Moment hierarchy for the spin-1/2 XY model on the kagome lattice with fully connected hexagons, J = (0.4, 1, 1)

Spins 1/2 with Pauli matrices X, Y, Z sit on the infinite kagome lattice with fully connected hexagons. Its 2D cell has three sites (A1 to A3), and A2(0,−1) is A2 shifted by (0,−1) cells. Each cell's 15 bonds form three symmetry classes:
class 1, J₁ = 0.4: A1–A2, A1–A2(0,−1), A1–A3, A1–A3(1,−1), A2–A3, A2–A3(1,0) (making a connected net)
class 2, J₂ = 1: A1–A2(−1,0), A1–A2(1,−1), A1–A3(1,0), A1–A3(0,−1), A2–A3(0,1), A2–A3(1,−1) (second neighbours, making separate nets)
class 3, J₃ = 1: A1–A1(1,0), A2–A2(1,−1), A3–A3(0,1) (diameters of the hexagons, making chains)
H = Σ J (XᵢXⱼ + YᵢYⱼ) counts each bond once. Bound the ground-state energy per site, e.

Bounds and proved ranges are rounded outwards (lower ends down, upper ends up). Gaps and percentages come from the printed numbers.

Let t₁, t₂, t₃ be the means of ⟨XX + YY⟩ over each class. Then e = 0.8 t₁ + 2t₂ + t₃. Averaged over spin rotations about z, a bond has ⟨XX⟩ = ⟨YY⟩ = t/2. Squares give a first bound. Products are symmetrized, so that anticommuting strings cancel, and a string outside H is bounded by ±1.
Call A1 site 0 and A2, A3, A2(0,−1), A3(1,−1), A2(−1,0), A3(1,0), A3(0,−1), A2(1,−1), A1(1,0), A1(−1,0) sites 1 to 10, with T₁ = X₀X₁+X₀X₂+X₀X₃+X₀X₄+Y₀Y₁+Y₀Y₂+Y₀Y₃+Y₀Y₄, T₂ = X₀X₅+X₀X₆+X₀X₇+X₀X₈+Y₀Y₅+Y₀Y₆+Y₀Y₇+Y₀Y₈ and T₃ = X₀X₉+X₀X₁₀+Y₀Y₉+Y₀Y₁₀. For V = 7.49 + 0.26 T₁ + 0.97 T₂ + T₃,
  0 ≤ V² = 56.1001 + 3.8948 T₁ + 14.5306 T₂ + 14.98 T₃ + 0.0676 T₁² + 0.5044 T₁T₂ + 0.52 T₁T₃ + 0.9409 T₂² + 1.94 T₂T₃ + T₃².
On average T₁ = 4t₁, T₂ = 4t₂, T₃ = 2t₃, T₁² ≤ 24 + 4t₁ + 4t₂, T₁T₂ ≤ 16 + 4t₁ + 4t₃, T₁T₃ ≤ 8 + 4t₂, T₂² ≤ 32 + 4t₂, T₂T₃ ≤ 8 + 4t₁ and T₃² ≤ 12, so 25.6272 t₁ + 64.2364 t₂ + 31.9776 t₃ ≥ −127.5817.
Multiplying by 0.03113 gives e ≥ −3.97162 + R, with the remainder R = 0.00223 t₁ + 0.00033 t₂ + 0.00454 t₃ (rounded away from zero). Since t₁ ≥ −2, t₂ ≥ −2 and t₃ ≥ −2, R ≥ −0.0142. So e ≥ −3.9859.

Any state bounds e from above. These repeat a unit along the given cell vectors, perhaps with commuting or disjoint gates on top, so that interval arithmetic can evaluate them on the infinite lattice.
optimized unit | repeated by | e ≤
twelve unentangled spins | (2,0) (0,2) | −1.5656
twelve spins with 60 commuting gates exp(−iθSᶻSᶻ), one a bond, in local axes | (2,0) (0,2) | −1.7296
one 16-site and one 8-site cluster | (2,0) (2,−4) | −1.6628
one 12-site cluster joined by three 4-site gates | (2,0) (0,2) | −1.7320

The matrix ⟨P†Q⟩ over any list of operators is positive semidefinite in every state. A ground state averaged over symmetries keeps its energy, so entries can be equated under translations and 12 point operations, and many vanish or coincide by spin symmetries and time reversal. Optimizing over the remaining entries, or moments, is a semidefinite program, whose dual certificate is verified in interval arithmetic. The list is centred on A1, with 1 included, and reach is the sum of an operator's sites' distances from the centre, in bonds. For example, with A1, A2, A2(−1,0), A1(1,0) as sites 0 to 3, the matrix's real part includes
P \ Q | X₀ | X₁ | X₂ | iZ₀Y₂ | iZ₀Y₃
X₀ | 1 | (1/2)t₁ | (1/2)t₂ | (1/2)t₂ | (1/2)t₃
X₁ | (1/2)t₁ | 1 | ⟨X₁X₂⟩ | 0 | 0
X₂ | (1/2)t₂ | ⟨X₁X₂⟩ | 1 | −⟨Z₀Z₂⟩ | 0
iZ₀Y₂ | (1/2)t₂ | 0 | −⟨Z₀Z₂⟩ | 1 | ⟨Y₂Y₃⟩
iZ₀Y₃ | (1/2)t₃ | 0 | 0 | ⟨Y₂Y₃⟩ | 1

rung | operators added (how many) | moments | e ≥ | relative gap to −1.7320 | uncertified t₁, t₂, t₃ | seconds
1 | X, Y, Z to reach 1 (33); H's own bond strings to reach 1 (20) | 18 | −2.1697 | 25% | 0.52, −0.69, −1.21 | <0.1
2 | X, Y, Z to reach 4 (465); H's own bond strings to reach 3 (156) | 628 | −2.1654 | 25% | 0.52, −0.67, −1.25 | 1
3 | other Pauli strings on bonds to reach 2 (224) | 1211 | −1.9673 | 14% | 0.39, −0.57, −1.15 | 3
4 | X, Y, Z to reach 5 (717); H's own bond strings to reach 4 (316); other Pauli strings on bonds to reach 3 (546) | 3000 | −1.9593 | 13% | 0.39, −0.57, −1.14 | 23

Starting from rung 3's −1.9673, each group of operators is either dropped or extended by one shell, and the extensions' gains were used to choose rung 4:
operators | e ≥ if dropped | next reach (how many) | moments | e ≥ if extended
X, Y, Z | −2.0909 | 5 (717) | 1327 | −1.9617
H's own bond strings | −1.9833 | 4 (316) | 1756 | −1.9673
other Pauli strings on bonds | −2.1654 | 3 (546) | 2308 | −1.9623
Dropping other Pauli strings on bonds costs most, 0.1981 or 84% of that rung's gap. Of the extensions that were run, that of X, Y, Z gains most, 0.0056 or 2.4% of that rung's gap.

Rung 4 raises the −3.9859 worked out above to −1.9593, with a separate certificate that isn't printed. So −1.9593 ≤ e ≤ −1.7320, which is 0.1664 to 0.3937 below the unentangled state's −1.5656. Minimizing and maximizing a mean under rung 3 and e ≤ −1.7320 bounds it too.
symmetry-averaged mean | rung 4, uncertified | best trial state | proved range
t₁ | 0.386 | 0.412 | 0.057 to 0.565
t₂ | −0.566 | −0.465 | −0.664 to −0.284
t₃ | −1.136 | −1.132 | −1.333 to −0.522
XX on A1–A1(0,1) (2 steps) | −0.010 | not run | −0.263 to 0.180
XX on A1–A2(1,0) (2 steps) | −0.179 | not run | −0.332 to 0.153
XX on A1–A1(1,−2) (3 steps) | −0.335 | not run | −0.694 to 0.570
XX on A1–A1(0,2) (3 steps) | 0.332 | not run | not run
XX on A1–A1(1,−3) (4 steps) | 0.006 | not run | not run

At other values of J₁, rung 3 and a state with commuting gates, its repeating unit and angles chosen afresh for each row, give these bounds, beside the rung's uncertified means:
J₁ | e ≥ | e ≤ | relative gap | t₁ | t₂ | t₃ | XX on A1–A1(0,1)
−0.2 | −2.5005 | −2.2624 | 11% | 0.50 | −0.55 | −1.20 | −0.01
0 | −2.3089 | −2.0801 | 11% | 0.46 | −0.56 | −1.20 | −0.01
0.2 | −2.1309 | −1.9021 | 12% | 0.43 | −0.56 | −1.18 | −0.01
0.6 | −1.8221 | −1.5638 | 17% | 0.33 | −0.57 | −1.07 | −0.01
0.8 | −1.7069 | −1.4456 | 18% | 0.23 | −0.59 | −0.89 | −0.01
1.2 | −1.8691 | −1.4018 | 33% | −0.58 | −0.15 | −0.19 | 0.19